Certifying the spin gap of an acyclic C₁₂H₁₄ non-Kekulé diradical in the extended Hubbard model

The molecule is C₁₂H₁₄, with the SMILES [CH2]C(=C)C(C([CH2])=C)=C(C=C)C=C. Its 12 carbons, numbered in that order, have one π orbital each, and the 11 bonds are 1–2–3, 4–5–6, 8–9–10, 11–12, 2–4, 4–8, 5–7 and 8–11. The Hamiltonian is H = −t Σ hᵢⱼ + U Σ nᵢ↑nᵢ↓ + V Σ (nᵢ − 1)(nⱼ − 1), where hᵢⱼ = Σσ (c†ᵢσ cⱼσ + h.c.) hops along a bond. Here t = 1, U = 6 and V = 1 on the bonds, so energies are in units of t.

For 12 π electrons in this finite lattice model, E(S) is the lowest energy with total spin S. Which spin lies lowest, and by how much?

Bounds are rounded outwards (lower ones down, upper ones up). Gaps and ratios come from the rounded numbers.

The Hückel levels are ±2.275, ±1.637, ±1.414, ±1, ±0.380 and 0 (twice), so 12 free electrons leave an open shell, with two in the two orbitals at 0. That level is spanned by |1⟩ − |3⟩ and |6⟩ − |7⟩, which share no atom. Atoms 1, 3, 4, 6, 7, 9 and 11 form one sublattice, against five in the other, so Ovchinnikov's rule suggests S = 1. The table has the first four of the seven possible spins.

S | multiplets | free electrons | E(S) ≤ (Lanczos vector)
0 | 226,512 | −13.41 | −5.1291
1 | 382,239 | −13.41 | −5.1672
2 | 196,625 | −12.65 | −4.9074
3 | 44,044 | −10.65 | −4.1840

The trial states suggest Δ = E(0) − E(1) ≈ 0.0381, but a positive lower bound on Δ needs a lower bound on E(0) above −5.1672. We minimize ⟨H⟩ over moments for which ⟨A†B⟩ is a positive semidefinite matrix, and verify the dual solution in interval arithmetic. The sector enters as ⟨A†Z⟩ = 0 for Z = Σnᵢ − 12 and the total Sᶻ − S and S⁺, which annihilate a multiplet's top state. Moments are averaged over particle–hole conjugation and the 16 permutations of the atoms that preserve H. Rung 0 draws A and B from 1, cᵢσ, nᵢ, nᵢ↑nᵢ↓, cᵢ↑cᵢ↓ and the spins Sᵢ, and each later rung adds a family, all together with adjoints, spin-rotated images and i ↔ j.

rung | added | moments | seconds | E(0) ≥ | E(1) ≥ | Δ ≥ | Δ ≤
0 | – | 105 and 183 | 0.2 | −13.4119 | −13.4120 | −8.2447 | 8.2829
1 | nᵢ↓cᵢ↑ on the 12 atoms | 133 and 244 | 0.2 | −7.2092 | −7.0140 | −2.0420 | 1.8849
2 | c†c and cc on all 66 pairs (the D, Q and G conditions) | 655 and 1596 | 10 | −5.6101 | −5.5604 | −0.4429 | 0.4313
3 | Sᶻᵢcⱼ↑ + S⁻ᵢcⱼ↓ on the 11 bonds | 713 and 1710 | 12 | −5.4169 | −5.4101 | −0.2497 | 0.2810
4 | nᵢcⱼ↑ on the 11 bonds | 807 and 1907 | 12 | −5.3682 | −5.3627 | −0.2010 | 0.2336
5 | c†ⱼ↓cᵢ↑cᵢ↓ on the 11 bonds | 937 and 2176 | 17 | −5.3213 | −5.3218 | −0.1541 | 0.1927
6 | Sᶻᵢcₖ↑ + S⁻ᵢcₖ↓ on the 14 pairs i, k two bonds apart | 1139 and 2634 | 25 | −5.2780 | −5.2892 | −0.1108 | 0.1601
7 | the spin-½ parts of c†cc, one factor per atom, on the 14 connected triples | 1875 and 4244 | 71 | −5.2205 | −5.2408 | −0.0533 | 0.1117

No rung proves Δ > 0: the last leaves 0.0914 between the bounds on E(0), which is 2.4 times the expected gap. The differences of each rung's two lower bounds, −0.1952, −0.0497, −0.0068, −0.0055, 0.0005, 0.0112 and 0.0203 from rung 1 on, are only estimates, and rungs 1, 2, 3 and 4 have the sign opposite to the trial states'.

Fixing Sᶻ = 0 alone could never prove this order, since the triplet has such a component too. At rung 5 the bound with no condition on the spin is −5.3436, against −5.3213 for S = 0.

Some uncertified moments at rung 7, beside the symmetry-averaged trial states', are:

moment | S = 0, optimum | S = 0, trial | S = 1, optimum | S = 1, trial
⟨Sᶻ₁⟩ | 0.000 | 0.000 | 0.316 | 0.327
⟨Sᶻ₂⟩ | 0.000 | 0.000 | −0.136 | −0.145
⟨Sᶻ₄⟩ | 0.000 | 0.000 | 0.125 | 0.140
⟨Sᶻ₈⟩ | 0.000 | 0.000 | −0.090 | −0.110
⟨Sᶻ₉⟩ | 0.000 | 0.000 | 0.045 | 0.055
⟨Sᶻ₁₀⟩ | 0.000 | 0.000 | −0.058 | −0.078
⟨h₁₂⟩ | 0.851 | 0.875 | 0.855 | 0.869
⟨h₂₄⟩ | 0.616 | 0.523 | 0.634 | 0.584
⟨h₄₈⟩ | 0.955 | 0.993 | 0.918 | 0.924
⟨h₈₉⟩ | 0.651 | 0.592 | 0.659 | 0.612
⟨h₉,₁₀⟩ | 1.119 | 1.157 | 1.111 | 1.143
electrons per orbital at −1.000 | 1.609 | 1.613 | 1.605 | 1.608
electrons per orbital at −0.380 | 1.388 | 1.411 | 1.363 | 1.373
electrons per orbital at 0.000 | 1.000 | 1.000 | 1.000 | 1.000
electrons per orbital at 0.380 | 0.612 | 0.589 | 0.637 | 0.627

For other values of V the first rungs give these lower bounds on Δ.

V | E(1) ≤ | E(0) ≤ | difference | rung 1 | rung 2 | rung 3 | rung 4 | rung 5
0 | −4.524 | −4.487 | 0.037 | −1.190 | −0.502 | −0.208 | −0.178 | −0.141
0.75 | −4.991 | −4.953 | 0.038 | −1.787 | −0.452 | −0.237 | −0.191 | −0.147
1.5 | −5.557 | −5.519 | 0.038 | −2.668 | −0.437 | −0.281 | −0.228 | −0.179
3 | −7.264 | −7.240 | 0.024 | −6.492 | −0.901 | −0.886 | −0.724 | −0.592
6 | −26.302 | −26.302 | 0.000 | −6.941 | −2.834 | −2.834 | −2.568 | −2.510